Raising a lower bound with cutting planes, one fixed square at a time: 4 electrons in 6 orbitals of the molecule C=BB(C)F

The molecule C₂H₅B₂F (SMILES C=BB(C)F, with its heavy atoms numbered from the left). Its heavy atoms lie in the xy plane. Bond lengths in Å: C1–B2 1.39; B2–B3 1.61. We keep 4 electrons in 6 localized RHF/6-31G orbitals, and freeze the other 32. Filled in the mean field: 1 = σ(B2–B3), 2 = πz(C1–B2). Empty: 3 = p(B2), 4 = pz(B3), 5 = πz*(C1–B2), 6 = σ*(B2–B3).

Let a_p and b_p remove an up and a down electron from orbital p, and E_pq = a_p†a_q + b_p†b_q. Then H = Σ h_pq E_pq + ½ Σ (pq|rs) (E_pq E_rs − δ_qr E_ps) is defined by these rounded integrals, with h_pq = h_qp and (pq|rs) = (qp|rs) = (rs|pq). Any others are set to zero. That can drop small repulsion integrals. With that and the rounding, this H is only a model of the active space. Energies are in millihartree.
h11 = −1866, h22 = −1351, h33 = −1320, h44 = −1006, h55 = −1127, h66 = −855, h13 = −6, h16 = −96, h24 = 6, h25 = 142, h36 = 13, h45 = 66
(11|11) = 614, (11|22) = 314, (11|33) = 432, (11|44) = 412, (11|55) = 356, (11|66) = 567, (22|22) = 407, (22|33) = 362, (22|44) = 225, (22|55) = 421, (22|66) = 306, (33|33) = 503, (33|44) = 271, (33|55) = 397, (33|66) = 418, (44|44) = 481, (44|55) = 238, (44|66) = 432, (55|55) = 460, (55|66) = 346, (66|66) = 570
(12|12) = 20, (13|13) = 42, (14|14) = 31, (15|15) = 30, (16|16) = 115, (23|23) = 12, (24|24) = 19, (25|25) = 120, (26|26) = 9, (35|35) = 16, (36|36) = 30, (45|45) = 7, (46|46) = 30, (56|56) = 20
(11|13) = 4, (11|16) = 5, (11|24) = 24, (11|25) = −98, (11|45) = 17, (22|16) = 50, (22|24) = −39, (22|25) = 30, (22|36) = 3, (22|45) = −2, (33|16) = 86, (33|24) = −22, (33|25) = −67, (33|36) = 2, (33|45) = 17, (44|13) = 3, (44|16) = −81, (44|24) = 49, (44|25) = −47, (44|45) = 17, (55|16) = 67, (55|24) = −39, (55|25) = 20, (55|36) = 3, (66|13) = 3, (66|16) = −10, (66|24) = 24, (66|25) = −90, (66|45) = 23
(12|14) = 14, (12|15) = −23, (12|26) = 9, (12|46) = −14, (12|56) = −17, (13|16) = −2, (13|36) = 34, (14|15) = −11, (14|26) = −3, (14|46) = −28, (14|56) = −4, (15|26) = −13, (15|46) = 10, (15|56) = 23, (16|24) = −28, (16|25) = −25, (16|45) = 3, (23|34) = −2, (23|35) = −12, (24|25) = −15, (24|45) = 2, (25|45) = −21, (26|46) = 2, (26|56) = −12, (34|35) = 2, (46|56) = 7

E₀ is the lowest energy of this finite-basis H for 4 electrons with total spin 0. ⟨H⟩ is linear in the moments γ_pq = ⟨E_pq⟩ and Γ(pq|rs) = ⟨E_pq E_rs⟩ − δ_qr γ_ps, the spin-free one- and two-electron reduced density matrices (RDMs). As H is real, we can take the state to be real, with γ_pq = γ_qp and Γ(pq|rs) = Γ(rs|pq) = Γ(qp|sr). Minimizing ⟨H⟩ over all values of the moments that meet a chosen set of necessary conditions is a semidefinite program, and gives a lower bound (the variational 2-RDM method, or bootstrap).

Our operators are the excitations E_pq, the triplet excitations M_pq = √6 b_p†a_q, the singlet pairs S_pq = b_q a_p + b_p a_q, the triplet pairs T_pq = √6 a_q a_p, the hole pairs S† and T†, and c_p = √2 a_p and c†. The square roots only clear fractions. Averaging a state over all directions of its spin leaves γ and Γ unchanged, so we always do so, for trial states too. Then γ and Γ determine the averages of our operators' products, through ⟨a_p†a_q⟩ = γ_pq/2, ⟨a_p†b_r†b_s a_q⟩ = [2Γ(pq|rs) + Γ(ps|rq)]/6 and ⟨a_p†a_r†a_s a_q⟩ = [Γ(pq|rs) − Γ(ps|rq)]/6, and the same with a and b exchanged.

The N-representability conditions that we impose are:
- Sum rules, two for the number of electrons and one for the total spin: Σ γ_pp = 4, Σ_r Γ(pq|rr) = 3γ_pq and Σ_r Γ(pr|rq) = 0.
- The square O†O has ⟨O†O⟩ ≥ 0 for every real combination O of the operators in a chosen basis, so that their moment matrix ⟨A†B⟩ is positive semidefinite. It has a block for each type of operator, and the constant 1 counts as type E. Complete blocks give the P (S, T), Q (S†, T†) and G (E, M) conditions.

For a cubic operator O, the three-body terms cancel in the anticommutator {O†, O} = O†O + OO†, which we take as its square. So ⟨{O†, O}⟩ ≥ 0 is one more condition on the same moments (Erdahl). Cubic operators in the basis get blocks of their own, with entries ⟨{A†, B}⟩. The blocks Ec and Ma hold the products E_pq c_r (spin 1/2) and M_pq a_r (spin 3/2), and if complete they give the T2 condition. Sc and Ta hold S_pq c_r (spin 1/2) and T_pq a_r (spin 3/2), and give T1. Not all are independent, as S_pq c_r + S_qr c_p + S_rp c_q = 0.

This H is small enough to diagonalize, so we do that first. To make a trial state, we take the main kets of the exact lowest state, and optimize and round their amplitudes. This trial state, which we don't normalize, gives an upper bound. In its kets, pq creates the singlet pair a_p†b_q† + a_q†b_p†, and pp creates a_p†b_p†.
ψ = 1000|11 22⟩ − 195|11 55⟩ + 62|11 45⟩ − 56|22 66⟩ − 34|22 33⟩ − 31|11 44⟩ − 25|22 44⟩ + 17|16 24⟩ − 17|22 55⟩ + 14|11 24⟩ − 14|11 33⟩ − 14|12 56⟩ + 12|55 66⟩ + 10|22 45⟩ + 7|33 55⟩ − 5|16 44⟩ + 5|44 55⟩ + 4|16 45⟩ + 3|13 22⟩ − 3|24 33⟩ − 3|33 45⟩ − 3|45 66⟩ − 2|11 66⟩ − 2|12 46⟩ − 2|15 46⟩ + 2|16 25⟩ + 2|16 55⟩ + 2|22 36⟩
Its energy is U ≈ −4235.656, and its correlation energy, counted from its first ket, is 39. The orbitals hold 1.99, 1.91, 0.00, 0.01, 0.08 and 0.01 electrons. By the gap we mean U minus the lower bound, and by a gain or loss a rise or fall of the lower bound. We also use E₀ to judge our progress and decide when to stop.

We start with every linear and quadratic operator in the basis. The bound is then −4237.887.

Instead of enlarging the basis, we now add cutting planes: single conditions ⟨{O†, O}⟩ ≥ 0, in which O has up to 6 terms with fixed coefficients. The most violated cut on a few operators is the lowest eigenvector of their moment matrix at the minimizer. We also try 1 − θ times that matrix plus θ times the trial state's, which favours an O that nearly annihilates ψ. The eigenvectors are scaled and rounded to integers.

If the square averages to −v at the minimizer and to s in ψ, then moving the minimizer a fraction v/(v + s) of the way to ψ satisfies the cut. So its gain has the ceiling gap × v/(v + s). At each step we search the cubic operators for small sets that give a violated cut, and shortlist up to ten by cheap estimates that use ψ. We make their cuts for θ = 0, 0.5, 0.8 and 0.95, and discard any that the minimizer satisfies. We try the rest by solving again, and keep the best. Those that we show or work through are picked afterwards: the winner, and a random sample that favours cuts from the same set. Choices are made before rounding, and ties or very near ties are broken arbitrarily. Gains, losses and computed bounds follow from the rounded gaps, so a very small gain or loss shows as zero. Moments, matrix entries, weights and other diagnostics are each rounded from unrounded values, so they can disagree in the last digits, or show as zero when small. Numbers are computed in floating point unless they are called proved. Proved bounds are rounded outwards, and the windows between them come from the printed numbers, as do percentages. By the minimizer we mean the optimal moments, taken near their analytic centre if they aren't unique.

The dual solution is a certificate: it writes ⟨H⟩ as the bound plus nonnegative terms, such as weighted squares. A term's slack is its value in ψ, so the slacks add up to the gap and show where the bound, or ψ, falls short. In a tight certificate, an operator's square can therefore have a large weight only if the operator nearly annihilates ψ. A certificate's split into squares isn't unique, so squares that we quote in different places can come from different splits.

Step 1. The gap is 2.231. We try 23 cuts, and show 8.
Slack in each block or other part of the certificate, leaving out any that rounds to zero: E 1.25, M 0.33, S 0.33, S† 0.14, T 0.18.
Terms with most slack, taking at most one from each block: the square of E12 − 0.55 E64 − 0.41 E65 + 0.36 E56 + … with weight 81 has 0.6; the square of M11 + 0.54 M66 − 0.37 M55 + 0.27 M22 + … with weight 35 has 0.17; the square of S11† + 0.13 S22† − 0.12 S25† + 0.06 S66† + … with weight 107 has 0.14.
The minimizer has Γ(12|56) = 0.020 (0.012 in ψ; coefficient −34 in ⟨H⟩, counting every term with this moment). For A = M11a6 and B = M21a5,
⟨{A†, A}⟩ = 3γ11 − 3Γ(11|11) − Γ(11|66) − 2Γ(16|61) = −0.00052
⟨{A†, B}⟩ = −2Γ(12|56) − Γ(16|52) = −0.0356, ⟨{B†, B}⟩ = 3γ22 − 2Γ(11|22) + Γ(11|55) − Γ(12|21) − Γ(15|51) − 2Γ(22|55) − Γ(25|52) = 0.259
In ψ, these entries are 0.00237; −0.0193, 0.27.
θ | O | ⟨{O†, O}⟩ | in ψ | ceiling | gain
0 | 6A + B | −0.19 | 0.12 | 1.37 | 0.251
0.5 | 8A + B | −0.34 | 0.11 | 1.69 | 0.299
0.8 | 10A + B | −0.51 | 0.12 | 1.81 | 0.277
0.95 | 11A + B | −0.59 | 0.13 | 1.83 | 0.260
0.95 | 18 M11a2 − 13 M62a6 − 3 M52a5 + M52a4 + M61a5 | −0.75 | 0.13 | 1.90 | 0.093
0.8 | 9 M65a6 − 8 M11a5 + 2 M21a6 + M12a6 | −0.25 | 0.095 | 1.62 | 0.080
0 | 5 M11a6 + 3 M12a5 − M12a4 + M21a5 | −0.28 | 0.063 | 1.82 | 0.778
0 | 31 M11a6 + M51a2 | −4.1 | 3.0 | 1.29 | 0.217
We keep the square of 5 M11a6 + 3 M12a5 − M12a4 + M21a5. Since M12a5 puts an electron into the nearly full σ(B2–B3), and its adjoint puts an electron into the nearly full πz(C1–B2), both nearly annihilate ψ, and its square averages to only 0.034 there.

Step 2. The gap is 1.453. We try 17 cuts, and show 5.
Slack by part: E 0.53, M 0.24, S 0.17, S† 0.09, T 0.18, cuts 0.24.
Terms with most slack: the square of E16 + 0.88 E25 + 0.52 E55 − 0.52 E11 + … with weight 99 has 0.34; the square of M11a6 + 0.6 M12a5 − 0.2 M12a4 + 0.2 M21a5 with weight 94 has 0.24.
The minimizer has Γ(12|41) = −0.041 (−0.026 in ψ; coefficient 28 in ⟨H⟩). For A = M11a2, B = M22a4 and C = M61a4,
⟨{A†, A}⟩ = 3γ11 − 3Γ(11|11) − Γ(11|22) − 2Γ(12|21) = 0.0000
⟨{A†, B}⟩ = Γ(11|24) + 2Γ(12|41) = −0.0041, ⟨{B†, B}⟩ = 3γ22 − 3Γ(22|22) − Γ(22|44) − 2Γ(24|42) = 0.006
⟨{A†, C}⟩ = −Γ(12|46) − 2Γ(16|42) = 0.0095, ⟨{B†, C}⟩ = −2Γ(12|26) − Γ(16|22) = 0.000, ⟨{C†, C}⟩ = 3γ66 + Γ(11|44) − 2Γ(11|66) − Γ(14|41) − Γ(16|61) − 2Γ(44|66) − Γ(46|64) = 0.056
In ψ, these entries are 0.00387; 0.0001, 0.0026; 0.0077, 0.0002, 0.048.
θ | O | ⟨{O†, O}⟩ | in ψ | ceiling | gain
0 | 5A + 2B − C | −0.10 | 0.079 | 0.81 | 0.033
0 | 4 M11a2 − 2 M11a4 − M61a4 | −0.077 | 0.061 | 0.81 | 0.040
0.5 | 5 M11a2 + 3 M22a4 + 3 M42a4 + 3 M52a5 − M61a4 | −0.35 | 0.065 | 1.23 | 0.082
0.8 | 8 M41a6 − 7 M21a6 − M12a6 | −0.23 | 0.76 | 0.34 | 0.011
0.8 | 7 S46c1 − 7 S56c1 − 6 S12c6 − 5 S14c6 + 2 S15c6 + S66c2 | −0.59 | 1.1 | 0.51 | 0.047
We keep the square of 5 M11a2 + 3 M22a4 + 3 M42a4 + 3 M52a5 − M61a4. Since M61a4 takes an electron from the nearly empty pz(B3), and its adjoint takes an electron from the nearly empty σ*(B2–B3), both nearly annihilate ψ, and its square averages to only 0.048 there.

Step 3. The gap is 1.371. We try 18 cuts, and show 4.
The minimizer has Γ(55|55) = 0.0756 (0.0730 in ψ) and Γ(45|55) = −0.0245 (−0.0233 in ψ; coefficient 0 in ⟨H⟩). For A = M55a6, B = M54a6 and C = M51a5,
⟨{A†, A}⟩ = 3γ55 − 3Γ(55|55) − Γ(55|66) − 2Γ(56|65) = 0.0216
⟨{A†, B}⟩ = −3Γ(45|55) + Γ(45|66) − Γ(46|65) = 0.0731, ⟨{B†, B}⟩ = 3γ55 − 2Γ(44|55) + Γ(44|66) − Γ(45|54) − Γ(46|64) − 2Γ(55|66) − Γ(56|65) = 0.221
⟨{A†, C}⟩ = 2Γ(15|56) + Γ(16|55) = −0.003, ⟨{B†, C}⟩ = Γ(14|56) − Γ(16|54) = 0.006, ⟨{C†, C}⟩ = 3γ55 − Γ(11|55) − 2Γ(15|51) − 3Γ(55|55) = 0.026
In ψ, these entries are 0.02298; 0.06978, 0.220; −0.00074, 0.0062, 0.0256.
θ | O | ⟨{O†, O}⟩ | in ψ | ceiling | gain
0 | 6A − 2B + C | −0.13 | 0.024 | 1.16 | 0.022
0.95 | 9A − 3B + C | −0.27 | 0.048 | 1.16 | 0.021
0.8 | 9 M42a5 − 9 M52a5 + 5 M22a5 + 4 M52a4 − M61a5 | −1.0 | 0.15 | 1.19 | 0.046
0 | M62a4 + M62a5 | −0.0041 | 0.0035 | 0.74 | 0.021
We keep the square of 9 M42a5 − 9 M52a5 + 5 M22a5 + 4 M52a4 − M61a5.

Step 4. The gap is 1.325. We try 15 cuts, and show 5.
The minimizer has Γ(22|66) = 0.0150 (0.0140 in ψ) and Γ(55|66) = 0.0031 (0.0016 in ψ). For A = M62a4 and B = M62a5,
⟨{A†, A}⟩ = 3γ66 + Γ(22|44) − 2Γ(22|66) − Γ(24|42) − Γ(26|62) − 2Γ(44|66) − Γ(46|64) = 0.00425
⟨{A†, B}⟩ = Γ(22|45) − Γ(24|52) − 2Γ(45|66) − Γ(46|65) = −0.00584, ⟨{B†, B}⟩ = 3γ66 + Γ(22|55) − 2Γ(22|66) − Γ(25|52) − Γ(26|62) − 2Γ(55|66) − Γ(56|65) = 0.001954
In ψ, these entries are 0.0066; −0.0039, 0.0047.
θ | O | ⟨{O†, O}⟩ | in ψ | ceiling | gain
0 | A + B | −0.0055 | 0.0035 | 0.81 | 0.036
0.95 | 3B + 2A | −0.035 | 0.022 | 0.81 | 0.040
0 | 16 M42a3 + 13 M32a4 − 9 M31a3 + 7 M22a3 − 6 M32a5 − M23a5 | −2.1 | 1.1 | 0.87 | 0.019
0.8 | 19 M32a4 + 15 M42a3 + 5 M22a3 − M23a5 | −1.0 | 0.58 | 0.84 | 0.007
0.95 | 2 M51a6 + M41a6 | −0.0068 | 0.0058 | 0.72 | 0.004
We keep the square of 3 M62a5 + 2 M62a4.

Step 5. The gap is 1.285. We try 17 cuts, and show 5.
The minimizer has Γ(11|55) = 0.1623 (0.1597 in ψ) and γ45 = −0.0281 (−0.0268 in ψ; coefficient 132 in ⟨H⟩). For A = M51a6 and B = M41a6,
⟨{A†, A}⟩ = 3γ55 − 2Γ(11|55) + Γ(11|66) − Γ(15|51) − Γ(16|61) − 2Γ(55|66) − Γ(56|65) = 0.0028
⟨{A†, B}⟩ = 3γ45 − 2Γ(11|45) − Γ(14|51) − 2Γ(45|66) − Γ(46|65) = −0.00597, ⟨{B†, B}⟩ = 3γ44 − 2Γ(11|44) + Γ(11|66) − Γ(14|41) − Γ(16|61) − 2Γ(44|66) − Γ(46|64) = 0.0071
In ψ, these entries are 0.00273; −0.002666, 0.0055.
θ | O | ⟨{O†, O}⟩ | in ψ | ceiling | gain
0 | 3A + 2B | −0.018 | 0.015 | 0.70 | 0.004
0.95 | 2A + B | −0.0056 | 0.0058 | 0.63 | 0.002
0.95 | 14 M65a6 − 12 M11a5 − 2 M11a2 + M12a6 + M21a6 − M22a5 | −0.0089 | 0.13 | 0.082 | 0.000
0 | 16 M42a3 + 12 M32a4 + 8 M22a3 − 5 M32a5 − M23a5 | −1.7 | 1.1 | 0.78 | 0.025
0 | 3 M51a6 + 2 M41a6 − M65a6 | −0.027 | 0.018 | 0.77 | 0.009
We keep the square of 16 M42a3 + 12 M32a4 + 8 M22a3 − 5 M32a5 − M23a5. To see why M42a3 and M23a5 go together, note that (M42a3)†|11 45⟩ = (M23a5)†|11 22⟩. These kets have amplitudes 62 and 1000 in ψ, so they cancel in the adjoint of M42a3 − 0.062 M23a5. Its square averages to 0.013 in ψ, against 0.035 for M42a3 alone.

Step 6. The gap is 1.260. We try 19 cuts, and show 7.
The minimizer has Γ(22|24) = 0.039 (0.027 in ψ; coefficient −78 in ⟨H⟩) and Γ(22|25) = −0.007 (0.000 in ψ; coefficient 60 in ⟨H⟩). For A = M52a4, B = M22a4, C = M42a4, D = M62a6, F = M64a6 and G = M24a5,
⟨{A†, A}⟩ = 3γ55 + Γ(22|44) − 2Γ(22|55) − Γ(24|42) − Γ(25|52) − 2Γ(44|55) − Γ(45|54) = 0.2253
⟨{A†, B}⟩ = 3γ25 − 3Γ(22|25) − Γ(24|45) − 2Γ(25|44) = 0.0077, ⟨{B†, B}⟩ = 3γ22 − 3Γ(22|22) − Γ(22|44) − 2Γ(24|42) = 0.0039
⟨{A†, C}⟩ = 3γ45 − 2Γ(22|45) − Γ(24|52) − 3Γ(44|45) = −0.06724, ⟨{B†, C}⟩ = 3γ24 − 3Γ(22|24) − 3Γ(24|44) = −0.00365, ⟨{C†, C}⟩ = 3γ44 − Γ(22|44) − 2Γ(24|42) − 3Γ(44|44) = 0.02592
⟨{A†, D}⟩ = −Γ(45|66) − 2Γ(46|65) = −0.0038, ⟨{B†, D}⟩ = −Γ(24|66) − 2Γ(26|64) = 0.0022, ⟨{C†, D}⟩ = −Γ(44|66) − 2Γ(46|64) = −0.0018, ⟨{D†, D}⟩ = 3γ66 − Γ(22|66) − 2Γ(26|62) − 3Γ(66|66) = 0.010
⟨{A†, F}⟩ = Γ(25|66) + 2Γ(26|65) = 0.0009, ⟨{B†, F}⟩ = Γ(22|66) + 2Γ(26|62) = −0.0008, ⟨{C†, F}⟩ = Γ(24|66) + 2Γ(26|64) = −0.0022, ⟨{D†, F}⟩ = −Γ(24|66) − 2Γ(26|64) = 0.002, ⟨{F†, F}⟩ = 3γ66 − Γ(44|66) − 2Γ(46|64) − 3Γ(66|66) = 0.0076
⟨{A†, G}⟩ = 3Γ(25|25) = −1.1246, ⟨{B†, G}⟩ = 3Γ(22|25) + Γ(24|45) − Γ(25|44) = −0.0218, ⟨{C†, G}⟩ = 3Γ(24|25) = 0.3562, ⟨{D†, G}⟩ = 0, ⟨{F†, G}⟩ = −Γ(25|66) − 2Γ(26|65) = −0.001, ⟨{G†, G}⟩ = 3γ22 − 2Γ(22|44) − 2Γ(22|55) − Γ(24|42) − Γ(25|52) + Γ(44|55) − Γ(45|54) = 5.698
In ψ, these entries are 0.22204; 0.000227, 0.00264; −0.067365, 0.000273, 0.02289; −0.00177, 0.0004, −0.00057, 0.0075; −0.0004, −0.0007, −0.0004, 0.0004, 0.0062; −1.11451, −0.00002, 0.35374, 0, 0.0004, 5.7111.
θ | O | ⟨{O†, O}⟩ | in ψ | ceiling | gain
0 | 8A − 7B − 6C + 3D − 3F + 2G | −0.54 | 0.32 | 0.79 | 0.016
0.5 | 4C − 4A + 3B − G − D + F | −0.13 | 0.061 | 0.86 | 0.016
0.8 | 16C − 10A + 6B − 3G + 3F − 2D | −0.69 | 0.30 | 0.88 | 0.007
0.5 | 12 M11a2 − 8 M22a5 + 8 M52a5 + 7 M42a4 − 3 M61a4 − M12a6 | −0.86 | 0.49 | 0.80 | 0.019
0.95 | 16 M11a2 − 7 M22a5 − 3 M61a4 + 2 M52a5 − M12a6 | −0.40 | 0.75 | 0.44 | 0.004
0.5 | 13 M11a6 − 7 M21a2 + 4 M12a5 + 2 M21a5 − M12a4 − M42a6 | −0.31 | 0.31 | 0.63 | 0.005
0.5 | 13 M42a4 − 11 M52a4 + 9 M22a4 − 3 M24a5 | −0.74 | 0.49 | 0.76 | 0.010
We keep the square of 12 M11a2 − 8 M22a5 + 8 M52a5 + 7 M42a4 − 3 M61a4 − M12a6.

Step 7. The gap is 1.241. We try 16 cuts, and show 5.
The minimizer has Γ(36|63) = −0.0011 (0.0000 in ψ; coefficient 30 in ⟨H⟩) and Γ(33|33) = 0.0037 (0.0027 in ψ). For A = E36c3 and B = E33c6,
⟨{A†, A}⟩ = 2γ33 − Γ(33|33) + Γ(33|66) + 2Γ(36|63) = 0.003275
⟨{A†, B}⟩ = −γ33 − Γ(33|33) = −0.00763, ⟨{B†, B}⟩ = 2γ33 + 2Γ(33|33) = 0.01527
In ψ, these entries are 0.002795; −0.00547, 0.01094.
θ | O | ⟨{O†, O}⟩ | in ψ | ceiling | gain
0 | 2A + B | −0.0022 | 0.00024 | 1.12 | 0.004
0 | 6 M21a6 − 3 M11a5 − 2 M11a2 + 2 M11a4 + M12a6 | −0.13 | 0.34 | 0.34 | 0.002
0.5 | 6 M11a5 − 6 M65a6 + 3 M11a2 − 3 M21a6 − 2 M11a4 − M12a6 | −0.17 | 0.11 | 0.75 | 0.012
0.95 | 19 M11a6 + 4 M12a5 − 4 M21a2 + 2 M21a5 − M12a4 − M42a6 | −0.14 | 0.32 | 0.38 | 0.000
0.5 | 4 M54a5 + 3 M64a6 + 2 M21a6 + 2 M22a4 − M41a6 − M62a6 | −0.018 | 0.072 | 0.248 | 0.000
We keep the square of 6 M11a5 − 6 M65a6 + 3 M11a2 − 3 M21a6 − 2 M11a4 − M12a6.

Step 8. The gap is 1.229. We try 20 cuts, and show 5.
The minimizer has γ24 = 0.037 (0.026 in ψ; coefficient 12 in ⟨H⟩) and Γ(12|41) = −0.037 (−0.026 in ψ; coefficient 28 in ⟨H⟩). For A = M21a6, B = M41a6 and C = M12a6,
⟨{A†, A}⟩ = 3γ22 − 2Γ(11|22) + Γ(11|66) − Γ(12|21) − Γ(16|61) − 2Γ(22|66) − Γ(26|62) = 0.0026
⟨{A†, B}⟩ = 3γ24 − 2Γ(11|24) − Γ(12|41) − 2Γ(24|66) − Γ(26|64) = 0.0036, ⟨{B†, B}⟩ = 3γ44 − 2Γ(11|44) + Γ(11|66) − Γ(14|41) − Γ(16|61) − 2Γ(44|66) − Γ(46|64) = 0.006
⟨{A†, C}⟩ = −3Γ(12|12) = −0.033, ⟨{B†, C}⟩ = −3Γ(12|14) = −0.002, ⟨{C†, C}⟩ = 3γ11 − 2Γ(11|22) − 2Γ(11|66) − Γ(12|21) − Γ(16|61) + Γ(22|66) − Γ(26|62) = 0.29
In ψ, these entries are 0.0131; 0.0007, 0.0055; −0.0336, −0.002, 0.285.
θ | O | ⟨{O†, O}⟩ | in ψ | ceiling | gain
0 | 8A − 3B + C | −0.18 | 0.61 | 0.280 | 0.003
0.5 | 7A − 4B + C | −0.13 | 0.52 | 0.246 | 0.003
0.8 | 17 M11a6 + 4 M12a5 − 3 M21a2 + 2 M21a5 − M12a4 | −0.19 | 0.27 | 0.51 | 0.001
0 | 25 M31a6 − M13a6 | −0.42 | 0.92 | 0.39 | 0.002
0 | 7 M42a5 + 3 M22a5 + 3 M62a6 + 3 M65a6 + M52a4 | −0.16 | 0.14 | 0.66 | 0.014
We keep the square of 7 M42a5 + 3 M22a5 + 3 M62a6 + 3 M65a6 + M52a4.

Step 9. The gap is 1.215. We try 14 cuts, and show 7.
The minimizer has γ45 = −0.0280 (−0.0268 in ψ; coefficient 132 in ⟨H⟩) and Γ(55|66) = 0.0038 (0.0016 in ψ). For A = M51a6 and B = M41a6,
⟨{A†, A}⟩ = 3γ55 − 2Γ(11|55) + Γ(11|66) − Γ(15|51) − Γ(16|61) − 2Γ(55|66) − Γ(56|65) = 0.00205
⟨{A†, B}⟩ = 3γ45 − 2Γ(11|45) − Γ(14|51) − 2Γ(45|66) − Γ(46|65) = −0.004897, ⟨{B†, B}⟩ = 3γ44 − 2Γ(11|44) + Γ(11|66) − Γ(14|41) − Γ(16|61) − 2Γ(44|66) − Γ(46|64) = 0.00545
In ψ, these entries are 0.00273; −0.002666, 0.0055.
θ | O | ⟨{O†, O}⟩ | in ψ | ceiling | gain
0 | 3A + 2B | −0.019 | 0.015 | 0.68 | 0.005
0.95 | 2A + B | −0.0059 | 0.0058 | 0.61 | 0.003
0 | 2 M41a6 + 2 M51a6 + M11a2 | −0.018 | 0.0085 | 0.83 | 0.016
0.95 | 9 M11a6 − 4 M21a2 − 4 M51a4 + 4 M51a5 − 2 M41a5 + M21a5 | −0.17 | 0.090 | 0.79 | 0.003
0 | 3 M51a6 + 2 M41a6 − M65a6 | −0.026 | 0.018 | 0.72 | 0.009
0 | 26 S11c6 + 6 S12c5 + 4 S24c1 − 3 S22c6 + S33c6 | −1.6 | 2.5 | 0.47 | 0.007
0.5 | 28 S11c6 + 10 S12c5 − 4 S22c6 + S33c6 | −1.4 | 3.3 | 0.36 | 0.005
We keep the square of 2 M41a6 + 2 M51a6 + M11a2.

Step 10. The gap is 1.199. We try 18 cuts, and show 7.
The minimizer has γ24 = 0.037 (0.026 in ψ; coefficient 12 in ⟨H⟩) and Γ(12|41) = −0.037 (−0.026 in ψ; coefficient 28 in ⟨H⟩). For A = M21a6, B = M41a6 and C = M12a6,
⟨{A†, A}⟩ = 3γ22 − 2Γ(11|22) + Γ(11|66) − Γ(12|21) − Γ(16|61) − 2Γ(22|66) − Γ(26|62) = 0.0024
⟨{A†, B}⟩ = 3γ24 − 2Γ(11|24) − Γ(12|41) − 2Γ(24|66) − Γ(26|64) = 0.00265, ⟨{B†, B}⟩ = 3γ44 − 2Γ(11|44) + Γ(11|66) − Γ(14|41) − Γ(16|61) − 2Γ(44|66) − Γ(46|64) = 0.006
⟨{A†, C}⟩ = −3Γ(12|12) = −0.033, ⟨{B†, C}⟩ = −3Γ(12|14) = −0.002, ⟨{C†, C}⟩ = 3γ11 − 2Γ(11|22) − 2Γ(11|66) − Γ(12|21) − Γ(16|61) + Γ(22|66) − Γ(26|62) = 0.29
In ψ, these entries are 0.0131; 0.0007, 0.0055; −0.034, −0.002, 0.29.
θ | O | ⟨{O†, O}⟩ | in ψ | ceiling | gain
0 | 8A − 2B + C | −0.14 | 0.59 | 0.230 | 0.002
0.5 | 7A − 4B + C | −0.091 | 0.52 | 0.179 | 0.001
0 | 15 M11a6 + 7 M12a5 − 7 M21a2 + 3 M21a5 − 2 M12a4 | −0.44 | 0.69 | 0.47 | 0.004
0 | 5 M11a6 + 3 M12a5 − 2 M21a2 − M12a4 + M21a5 − M64a5 | −0.070 | 0.060 | 0.65 | 0.011
0 | 7 M21a6 − 2 M41a6 + M12a6 + M22a5 | −0.13 | 0.45 | 0.269 | 0.003
0.8 | 40 M31a3 − 10 M32a4 − 6 M42a3 + 3 M32a5 | −0.66 | 0.86 | 0.52 | 0.000
0 | 24 S25c3 + 21 S22c3 − 8 S24c3 − 6 S11c3 + 4 S55c3 − 2 S45c3 | −1.7 | 5.5 | 0.283 | 0.002
We keep the square of 5 M11a6 + 3 M12a5 − 2 M21a2 − M12a4 + M21a5 − M64a5.

Step 11. The gap is 1.188. We try 23 cuts, and show 5.
The minimizer has γ24 = 0.036 (0.026 in ψ; coefficient 12 in ⟨H⟩) and Γ(12|41) = −0.036 (−0.026 in ψ; coefficient 28 in ⟨H⟩). For A = M21a6, B = M41a6 and C = M12a6,
⟨{A†, A}⟩ = 3γ22 − 2Γ(11|22) + Γ(11|66) − Γ(12|21) − Γ(16|61) − 2Γ(22|66) − Γ(26|62) = 0.0015
⟨{A†, B}⟩ = 3γ24 − 2Γ(11|24) − Γ(12|41) − 2Γ(24|66) − Γ(26|64) = 0.00333, ⟨{B†, B}⟩ = 3γ44 − 2Γ(11|44) + Γ(11|66) − Γ(14|41) − Γ(16|61) − 2Γ(44|66) − Γ(46|64) = 0.00676
⟨{A†, C}⟩ = −3Γ(12|12) = −0.0334, ⟨{B†, C}⟩ = −3Γ(12|14) = −0.0018, ⟨{C†, C}⟩ = 3γ11 − 2Γ(11|22) − 2Γ(11|66) − Γ(12|21) − Γ(16|61) + Γ(22|66) − Γ(26|62) = 0.287
In ψ, these entries are 0.0131; 0.0007, 0.006; −0.034, −0.002, 0.29.
θ | O | ⟨{O†, O}⟩ | in ψ | ceiling | gain
0 | 8A − 2B + C | −0.22 | 0.59 | 0.32 | 0.006
0.5 | 7A − 3B + C | −0.18 | 0.49 | 0.32 | 0.007
0.5 | 6 M11a2 + 6 M42a5 + 6 M52a4 + M24a5 | −0.16 | 0.048 | 0.91 | 0.009
0.5 | 17 M11a6 + 12 M12a5 − 4 M12a4 − 4 M64a5 + 3 M21a5 | −0.26 | 0.42 | 0.45 | 0.016
0 | 8 M21a6 + M12a6 | −0.15 | 0.58 | 0.244 | 0.002
We keep the square of 17 M11a6 + 12 M12a5 − 4 M12a4 − 4 M64a5 + 3 M21a5.

Steps 12 to 18, showing only what we keep:
step | gap | θ | O | ⟨{O†, O}⟩ | in ψ | ceiling | gain
12 | 1.172 | 0 | 4 M52a4 + 3 M11a2 + 3 M52a5 + 2 M62a6 + M24a5 − M61a4 | −0.10 | 0.078 | 0.66 | 0.020
13 | 1.152 | 0.5 | 10 M42a5 − 6 M52a5 + 5 M22a5 + 4 M62a6 + 3 M52a4 − M61a5 | −0.20 | 0.12 | 0.72 | 0.014
14 | 1.138 | 0.5 | 7 M21a6 − 4 M41a6 + M12a6 | −0.17 | 0.52 | 0.280 | 0.007
15 | 1.131 | 0 | 14 M32a4 + 13 M42a3 + 10 M31a6 + 6 M61a3 + 4 M22a3 − M23a5 | −0.75 | 0.37 | 0.76 | 0.023
16 | 1.108 | 0 | 7 M11a6 − 3 M55a6 + 2 M31a6 − 2 M44a6 + M21a5 | −0.12 | 0.13 | 0.53 | 0.008
17 | 1.100 | 0.5 | 33 S11c3 − 29 S22c3 + 11 S16c3 − 5 S55c3 + 3 S45c3 + 2 S66c3 | −7.7 | 4.3 | 0.71 | 0.012
18 | 1.088 | 0.5 | 18 M11a6 + 10 M12a5 − 3 M12a4 + 3 M21a5 − 3 M64a5 − M55a6 | −0.17 | 0.37 | 0.34 | 0.011

With 18 cuts, the bound is −4236.733 and the gap is 1.077. We stop here to keep the program small. These are the cuts' weights in the final certificate, and what each is now worth:
step | gain when added | weight now | loss if removed now
1 | 0.778 | 0 | 0.000
2 | 0.082 | 0 | 0.000
3 | 0.046 | 0 | 0.000
4 | 0.040 | 1.4 | 0.031
5 | 0.025 | 0 | 0.000
6 | 0.019 | 0.041 | 0.019
7 | 0.012 | 0.35 | 0.063
8 | 0.014 | 0.14 | 0.006
9 | 0.016 | 2.0 | 0.017
10 | 0.011 | 0.63 | 0.024
11 | 0.016 | 0.090 | 0.009
12 | 0.020 | 0.13 | 0.002
13 | 0.014 | 0.080 | 0.012
14 | 0.007 | 0.045 | 0.001
15 | 0.023 | 0.060 | 0.032
16 | 0.008 | 0 | 0.000
17 | 0.012 | 0.0030 | 0.014
18 | 0.011 | 0.12 | 0.011
Putting the cuts' terms into the basis instead (41 more operators), so that the solver can choose the coefficients, leaves a gap of 0.763.

Completing every cubic block would leave a gap of 0.065.

The sum-of-squares certificate for the conditions that we chose, rounded to rational numbers and verified in exact arithmetic, proves E₀ ≥ −4236.733.

With the trial state, we have proved −4236.733 ≤ E₀ ≤ −4235.656, a window of 1.077, or 2.8% of ψ's correlation energy. Our earlier diagonalization gave E₀ ≈ −4235.704, so the lower bound is off by 1.029 and the upper by 0.048.